Boundary terms in a cluster bound for the two-orbital Hubbard model on the honeycomb lattice at n = 11/8

Spin-½ electrons move on an infinite two-dimensional lattice with sites A and B in each cell. Each site i also has a second orbital, labelled i′. Each cell's bonds, with the far end's cell offset in brackets, are A–B, B–A(1,0), B–A(0,1). Each site has three bonds.

  H = Σ_bonds [−t T_ij − t′ T_i′j′] + Σ_sites [U d_i + U₂ d_i′ + ε′ n_i′ + U′ n_i n_i′],

with T_ij = Σ_σ (c†_iσ c_jσ + h.c.), n_i = n_i↑ + n_i↓ and d_i = n_i↑ n_i↓. Here t = 1, t′ = 0.5, U = 2, U₂ = 2, ε′ = 2 and U′ = 2. There are n = 11/8 electrons per site, or 11/4 per cell, and e is the ground-state energy per site.

Take the cluster A00 B00 A01, with sites numbered 1 to 3 in that order. Sites are named by position, so B10 is site B of cell (1,0). Which equalities between the means of equivalent operators raise its lower bound on e most, starting from equal weights?

Bounds are rounded outwards (lower ones down, upper ones up). Gaps and percentages come from the printed numbers.

Averaging a ground state over the lattice's symmetries keeps its energy and gives equivalent terms equal means. All sites are equivalent. So if a cluster operator h has the same total coefficient, for each type of term, as one cell of H − μ Σ (n_i + n_i′), then 2e − 2.75μ = ⟨h⟩, which is at least the lowest level λ of h over all sectors of particle number and Sᶻ. Each bound has its own best μ, and a cluster's means refer to a mixture of the lowest states of h with the right density. The cluster has the bonds 12 23. Equal weights give
  h = −1.5(T_12 + T_23) − 0.75(T_1′2′ + T_2′3′) + (4/3)(d_1 + d_1′ + d_2 + d_2′ + d_3 + d_3′) + (4/3)(n_1 n_1′ + n_2 n_2′ + n_3 n_3′) + (4/3)(n_1′ + n_2′ + n_3′) − μ[(2/3)(n_1 + n_1′ + n_2 + n_2′ + n_3 + n_3′)],
and e ≥ −1.1251 at μ ≈ 2.69. The largest sector has 400 states. Some of the means that should agree are (uncertified)
  d_1 0.514, d_2 0.258;
  n_1 n_1′ 0.030, n_2 n_2′ 0.067;
  n_1′ 0.024, n_2′ 0.077;
  n_1 1.468, n_2 1.065.

Upper bounds come from trial states. Uncorrelated sites, filled at random so as to minimize just the on-site terms, have energy 0.75. A Hartree–Fock state with no appreciable local spins and about equal densities on all sites gives e ≤ −0.3138. Separate strips holding 5/6 of the bonds, in matrix-product states of bond dimension 50, give e ≤ −0.2224. A gap is the distance from a lower bound to −0.3138, relative to the energy 0.75 + 0.3138 = 1.0638 gained over the uncorrelated sites.

If operators F and G are equivalent in the lattice, a multiple of F − G may be added to h, and the best one forces ⟨F⟩ = ⟨G⟩. Below, operators are averaged over the permutations generated by (1 3). We write S_i for the spin at i and X_ij = Σ_σ (c†_iσ c_jσ + h.c.) n_i,−σ. For the five types of operator whose means disagree most, among simple ones on up to three orbitals, imposing just the most violated relation gives
  n_1 − n_2, with mean 0.403: e ≥ −1.0312;
  X_12 − X_21, with mean 0.331: e ≥ −1.0400;
  d_1 − d_2, with mean 0.256: e ≥ −1.0534;
  n_2 d_1 − n_1 d_2, with mean 0.109: e ≥ −1.1015;
  n_1 n_2′ − n_1′ n_2, with mean 0.092: e ≥ −1.1113.
Each step below makes such trials and keeps the best, reoptimizing all coefficients. An arrow is a translation, and ~ another symmetry.
step | F | G | their sites | ⟨F⟩, ⟨G⟩ before | both after | lower bound | its rise as a share of the starting gap
1 | n_1 | n_2 | A00 ~ B00 | 1.468, 1.065 | 1.333 | −1.0312 | 12%
2 | X_12 | X_21 | A00 B00 ~ B00 A00 | 0.949, 0.886 | 0.905 | −1.0237 | 0.9%
3 | n_1 n_2 n_2′ | n_1 n_1′ n_2 | A00 B00 ~ A00 B00 | 0.083, 0.040 | 0.054 | −1.0201 | 0.4%
4 | n_2′ S_1·S_2 | n_1′ S_1·S_2 | B00 A00 ~ A00 B00 | −0.008, −0.011 | −0.009 | −1.0189 | 0.1%

Steps 2, 3 and 4 bring in operators that h did not contain. Rounded to three decimals, the final certificate, at μ = 2.944, adds to h
  0.615(n_1 − n_2) + 0.504(X_12 − X_21) + 0.551(n_1 n_2 n_2′ − n_1 n_1′ n_2) + 1.557(n_2′ S_1·S_2 − n_1′ S_1·S_2).
With 0, 1, 2, … electrons the lowest levels are about 0.00, −4.29, −8.34, −9.58, −10.134, −10.133, −9.76, −8.47, −6.63, −4.57, −2.26, 2.56, 8.45. The proved minimum gives e ≥ [−10.1337 + 2.944 × 2.75]/2 ≥ −1.0189.

Optimizing the weights of H's terms imposes 5 relations and gives −1.0200. Whole families (on any orbitals, primed or not), with P_ij = c†_i↑ c†_i↓ c_j↓ c_j↑ + h.c., Y_ij = Σ_σ (c†_iσ c_jσ + h.c.)(n_i,−σ − n_j,−σ)², S_ij = ½ c†_i σ c_j + h.c. (σ being the Pauli matrices) and R_kij = c†_k↑ c†_k↓ (c_i↓ c_j↑ + c_j↓ c_i↑) + h.c., add to that:
family | more relations | lower bound | share of that gap closed
+ n_i n_j | 1 | −1.0188 | 0.2%
+ n_k n_i n_j | 2 | −1.0190 | 0.1%
+ n_i d_j | 6 | −1.0190 | 0.1%
+ n_k T_ij | 6 | −1.0190 | 0.1%
+ d_k T_ij | 6 | −1.0195 | 0.1%
+ n_k S_i·S_j | 6 | −1.0196 | 0.1%
+ the families on up to two orbitals together | 23 | −1.0188 | 0.2%
+ the families on up to three orbitals together | 61 | −1.0188 | 0.2%
The single families' largest mismatches at the optimized weights are n_1 n_2′ 0.061 against n_1′ n_2 0.058; n_1 n_2 n_2′ 0.057 against n_1 n_1′ n_2 0.052; n_2′ d_1 0.021 against n_1′ d_2 0.019; n_1′ T_12 0.062 against n_2′ T_12 0.058; d_1 T_1′2′ 0.030 against d_2 T_1′2′ 0.027; n_2′ S_1·S_2 −0.009 against n_1′ S_1·S_2 −0.010.
The families X_ij, T_ij, S_i·S_j, P_ij, Y_ij, d_i d_j, S_k·S_ij, R_kij and d_k S_i·S_j, with 34 relations in all, gain next to nothing alone and have no row. The last row took 0.1 s from a warm start, and the four chosen relations reach 99.9% of its gain over their starting point.

The gap 0.7050 of the best bound splits among the terms of H by the difference of their uncertified means:
term | coefficient per site | mean in the bound | in the best trial state | part of the gap
d_i | 2 | 0.4165 | 0.4727 | 0.112
d_i′ | 2 | 0.0000 | 0.0000 | 0.000
n_i n_i′ | 2 | 0.0461 | 0.0000 | −0.092
n_i′ | 2 | 0.0417 | 0.0000 | −0.083
T_ij | −1.5 | 1.3118 | 0.8395 | 0.708
T_i′j′ | −0.75 | 0.0795 | 0.0000 | 0.060

Result: −1.0188 ≤ e ≤ −0.3138, a gap of 66%. The lower bound comes from adding the family n_i n_j, by a separate certificate that is not shown.